Exact dimer ground states of a spin-½ chain with two dimers per cell

Each cell n ∈ ℤ has spins aₙ, bₙ, cₙ and dₙ of length ½ (ħ = 1), in that order. With Tₙ = aₙ + bₙ and Uₙ = cₙ + dₙ,

H = D + λV, D = Σₙ [0.5 Tₙ² + 0.5 Uₙ²], V = Σₙ [aₙ·Uₙ + aₙ₊₁·Uₙ].

Singlets on these dimers have energy 0. Bracket the range −λ₋ ≤ λ ≤ λ₊ in which no state is lower.

Bounds are rounded outwards (lower ones down, upper ones up), but values after ≈ are rounded to the nearest. Percentages come from the printed bounds.

If C is a spin, or a sum of spins, outside a dimer of total spin T, and has length at most ℓ, then −r T²/2 ≤ C·T ≤ ℓ T²/2, with r = 1 for ℓ = ½ and ℓ + 1 otherwise, the triplet being the worst case. H ≥ 0 as long as each dimer's term in D pays for its terms in λV.

For λ > 0, the terms of V, grouped by dimer, obey (aₙ + aₙ₊₁)·Uₙ ≥ −2 Uₙ²/2, so λ₊ ≥ 1/2. H is also the sum of the translates of

0.5 T₂² + 0.25 U₁² + 0.25 U₂² + λ[a₂·U₂ + a₂·U₁],

which on c₁…d₂ first turns negative at |λ| = 1.5000 for total spin 0, 1.0000 for 1 and 1.0000 for 2 (and no sooner for any other), so λ₊ ≥ 1.

Any state with ⟨λV⟩ < 0 wins once |λ| > ⟨D⟩/|⟨V⟩|. Trial states that gained little or nothing are left out. As a product state that repeats every two cells, couple b₁ + c₁ (spin 1) with a₁ to total spin ½, pointing up, so that, for example, ⟨a₁·b₁⟩ = −1/2, ⟨bᶻ₁⟩ = 1/3 and ⟨aᶻ₁⟩ = −1/6; likewise d₁ + b₂ with a₂, pointing up; couple c₂ with d₂ to a singlet, so that ⟨c₂·d₂⟩ = −3/4. Per cell this has ⟨D⟩ = 49/72 and ⟨V⟩ = −5/9, so λ₊ ≤ 49/40 ≈ 1.2250. The best state of a finite run, with singlets elsewhere, gives λ₊ ≤ 1.0307 on a₁…b₂ (total spin 1). Matrix-product states of bond dimension χ give λ₊ ≤ 1.4215/1.3810 ≤ 1.0294 (χ = 4) and 1.3901/1.3534 ≤ 1.0272 (χ = 8). Sharing each term among its copies in a cluster, equally or optimally, gives these lower bounds on λ₊:

best cluster tried of each length | equal shares | optimized | short of 1.0272 by | time
a₁…a₂ | 0.738 | 0.738 | 28% | 0.02 s
c₁…d₂ | 0.9999 | 1 | 2.6% | 0.02 s
b₁…d₂ | 0.9999 | 0.9999 | 2.7% | 0.03 s
a₁…d₂ | 0.668 | 0.9999 | 2.7% | 0.05 s
a₁…a₃ | 0.738 | 0.9999 | 2.7% | 0.09 s
c₁…d₃ | 0.811 | 1.014 | 1.3% | 0.1 s
c₁…a₄ | 0.668 | 1.014 | 1.3% | 0.6 s
a₁…d₃ | 0.816 | 1.014 | 1.3% | 3 s

So 1.014 ≤ λ₊ ≤ 1.0272. The lower bound comes from the row c₁…d₃, and the upper from the state with χ = 8, by separate certificates that are not printed.

For λ < 0, the terms of −V, grouped by dimer, obey −(aₙ + aₙ₊₁)·Uₙ ≥ −Uₙ²/2, so λ₋ ≥ 1. H is also the sum of the translates of

0.5 T₂² + 0.25 U₁² + 0.25 U₂² + λ[a₂·U₂ + a₂·U₁],

which on c₁…d₂ first turns negative at |λ| = 1.5000 for total spin 1, 4/3 for 2 and 2.0000 for 3 (and no sooner for any other), so λ₋ ≥ 4/3.

As a product state that repeats every cell, point a₁, c₁, d₁ up and b₁ down. Per cell this has ⟨D⟩ = 3/2 and ⟨V⟩ = 1, so λ₋ ≤ 3/2. Finite runs give λ₋ ≤ 1.4424 on a₁…b₃ (total spin 2). Matrix-product states give λ₋ ≤ 1.30154/0.95813 ≤ 1.3585 (χ = 4) and 1.27483/0.94111 ≤ 1.3547 (χ = 8). Clusters give these lower bounds on λ₋:

best cluster tried of each length | equal shares | optimized | short of 1.3547 by | time
a₁…a₂ | 1.252 | 1.252 | 7.6% | 0.01 s
c₁…d₂ | 1.333 | 4/3 | 1.6% | 0.01 s
b₁…d₂ | 1.333 | 1.333 | 1.6% | 0.02 s
a₁…d₂ | 1.003 | 1.336 | 1.4% | 0.05 s
a₁…a₃ | 1.252 | 1.337 | 1.3% | 0.06 s
c₁…d₃ | 1.140 | 1.3452 | 0.70% | 0.1 s
b₁…d₃ | 1.140 | 1.3452 | 0.70% | 0.5 s
a₁…d₃ | 1.150 | 1.3467 | 0.59% | 3 s

So 1.3467 ≤ λ₋ ≤ 1.3547. The lower bound comes from the row a₁…d₃, and the upper from the state with χ = 8, by separate certificates that are not printed.